Quantum bond vibrations in a C₂₄H₁₈²⁻ skeleton with two seven-membered rings and two eight-membered rings

In a Su–Schrieffer–Heeger model without Coulomb terms, 26 π electrons in all, each of spin ½, move on 24 carbon atoms, bonded along 1–2–3–4–5–6–7–8–9–10–11–12–13–14–1, 4–11, 7–19–18–17–16–15–8, 15–24–23–22–21–20–16. The one-electron matrix h has −t on each of the 27 bonds, and each t is the coordinate of its own untruncated oscillator, with the potential (t − 1)²/κ and the quantum ω. In units of an unstrained bond's hopping, κ = 0.4 and ω = 0.1. Enclose the ground energy E, counted from the free oscillators' zero-point energy.

Bounds are rounded outwards (lower ones down, upper ones up), and both terms of a bond's energy are rounded so as to lower it. The tables' gaps come from the printed numbers.

At t = 1, det(x + h) = (x² − x − 1)(x²² + x²¹ − 25x²⁰ − 24x¹⁹ + 266x¹⁸ + 242x¹⁷ − 1578x¹⁶ − 1340x¹⁵ + 5739x¹⁴ + 4467x¹³ − 13229x¹² − 9230x¹¹ + 19244x¹⁰ + 11696x⁹ − 16941x⁸ − 8623x⁷ + 8168x⁶ + 3275x⁵ − 1722x⁴ − 483x³ + 94x² + 15x − 1). The occupied Hückel levels are −2.418, −2.208, −1.899, −1.680, −1.618, −1.545, −1.398, −1.163, −1.122, −0.564, −0.220, −0.054, 0.178, which before rounding give −31.424. A Lewis structure that doubles 1–14, 2–3, 4–11, 5–6, 7–19, 8–15, 9–10, 12–13, 16–20, 17–18, 21–22, at t = 1.4, gives E ≤ −11·2.4 = −26.4.

At any geometry the electrons' energy is at least −tr|X| + 2μ, with X = h − μ, and tr|X| ≤ tr(A + XA⁻¹X)/2 for every matrix A > 0. That is quadratic in the t's, so H lies above a set of softened harmonic oscillators. For μ = 0 and a diagonal A, each atom adds −A/2. A bond gains −ct², with c the mean of 1/A on its two atoms, and its ground energy is −c/(1 − κc) + (ω/2)(√(1 − κc) − 1).
A = 1.9, as in McClelland's bound, gives E ≥ −24·0.95 − 27(0.6667 + 0.0056) = −40.9521. Better, take A = 1.8 on the 18 atoms with two bonds and 2.2 on the six atoms with three bonds:
13 bonds of type 2–2: c = 5/9, 1 − κc = 7/9, energy −0.7143 − 0.006
ten bonds of type 2–3: c = 50/99, 1 − κc = 79/99, energy −0.633 − 0.0054
four bonds of type 3–3: c = 5/11, 1 − κc = 9/11, energy −0.5556 − 0.0048
So E ≥ −(18·1.8 + 6·2.2)/2 − 13·0.7203 − 10·0.6384 − 4·0.5604 = −40.7895.

From above, relaxing the bonds to t = 1 + κp, with p the bond order, moves the levels to −2.95, −2.70, −2.34, −2.10, −2.01, −1.91, −1.73, −1.46, −1.41, −0.73, −0.24, −0.08, 0.19, at an elastic cost of 3.743. From the unrounded levels, that determinant gives E ≤ −35.157, and mixing in states with one phonon and one electron–hole pair gives E ≤ −35.232 (40 ms). The unrounded levels' HOMO–LUMO gap goes from 0.153 to 0.232. The tables give upper minus lower bound relative to the upper bound's gain over Hückel, here 3.808. The choice A = |X|, with μ at the Fermi level, makes the inequality exact at one geometry. At the relaxed one its diagonal is 1.57, 1.61, 1.55, 1.87, 1.58, 1.57, 1.88, 1.84, 1.58, 1.58, 1.86, 1.56, 1.59, 1.60, 1.84, 1.88, 1.55, 1.63, 1.55, 1.52, 1.61, 1.56, 1.61, 1.54. The first two rows are worked above, and the last bound is a separate certificate with a full matrix A.
A | E ≥ | gap
a number | −40.9521 | 150%
by number of bonds | −40.7895 | 146%
|X| with every t ≈ 1.23 | no bound: the oscillators are unstable | undefined
|X| at the relaxed geometry | no bound: the oscillators are unstable | undefined
optimized (20 ms) | −35.563 | 8.7%

The optimized A leaves frequencies of 0.54 to 0.90 times ω. Against the determinant it loses 0.406, 13% of that in the potential's minimum and 87% in zero-point energy, while the phonon admixture gains 0.075. Uncertified:
bonds | Hückel p | relaxed t | mean t in the lower bound
1–2 | 0.55 | 1.21 | 1.22
1–14 | 0.67 | 1.28 | 1.26
2–3 | 0.70 | 1.29 | 1.27
3–4 | 0.49 | 1.19 | 1.20
4–5 | 0.59 | 1.25 | 1.23
4–11 | 0.44 | 1.17 | 1.17
5–6 | 0.66 | 1.26 | 1.27
6–7, 8–15 | 0.56 | 1.23 | 1.22
7–8 | 0.45 | 1.18 | 1.17
7–19 | 0.55 | 1.22 | 1.22
8–9 | 0.49 | 1.19 | 1.21
9–10 | 0.73 | 1.30 | 1.28
10–11 | 0.50 | 1.19 | 1.21
11–12 | 0.57 | 1.23 | 1.22
12–13 | 0.65 | 1.27 | 1.26
13–14 | 0.58 | 1.22 | 1.23
15–16 | 0.47 | 1.18 | 1.17
15–24 | 0.51 | 1.20 | 1.22
16–17 | 0.57 | 1.23 | 1.24
16–20 | 0.54 | 1.21 | 1.21
17–18 | 0.64 | 1.25 | 1.24
18–19 | 0.66 | 1.27 | 1.26
20–21 | 0.65 | 1.26 | 1.27
21–22 | 0.64 | 1.26 | 1.24
22–23 | 0.59 | 1.23 | 1.25
23–24 | 0.69 | 1.28 | 1.26

one change | range of relaxed t | E ≥, relaxed A | E ≥, optimized A | E ≤ | gap
ω = 0.03 | as above | unstable | −35.297 | −35.182 | 3.1%
ω = 0.3 | as above | unstable | −36.188 | −35.346 | 21%
ω = 0.5 | as above | unstable | −36.732 | −35.435 | 32%
ω = 1 | as above | unstable | −37.935 | −35.604 | 56%
κ = 0.1 | 1.04 to 1.07 | −32.488 | −32.476 | −32.378 | 10%
κ = 0.2 | 1.09 to 1.15 | −33.547 | −33.512 | −33.330 | 9.5%
κ = 0.3 | 1.13 to 1.22 | −34.609 | −34.540 | −34.282 | 9.0%
κ = 1.2 | 1.41 to 2.03 | unstable | −43.786 | −42.924 | 7.5%
κ = 1.5 | 1.47 to 2.33 | unstable | −46.961 | −45.893 | 7.4%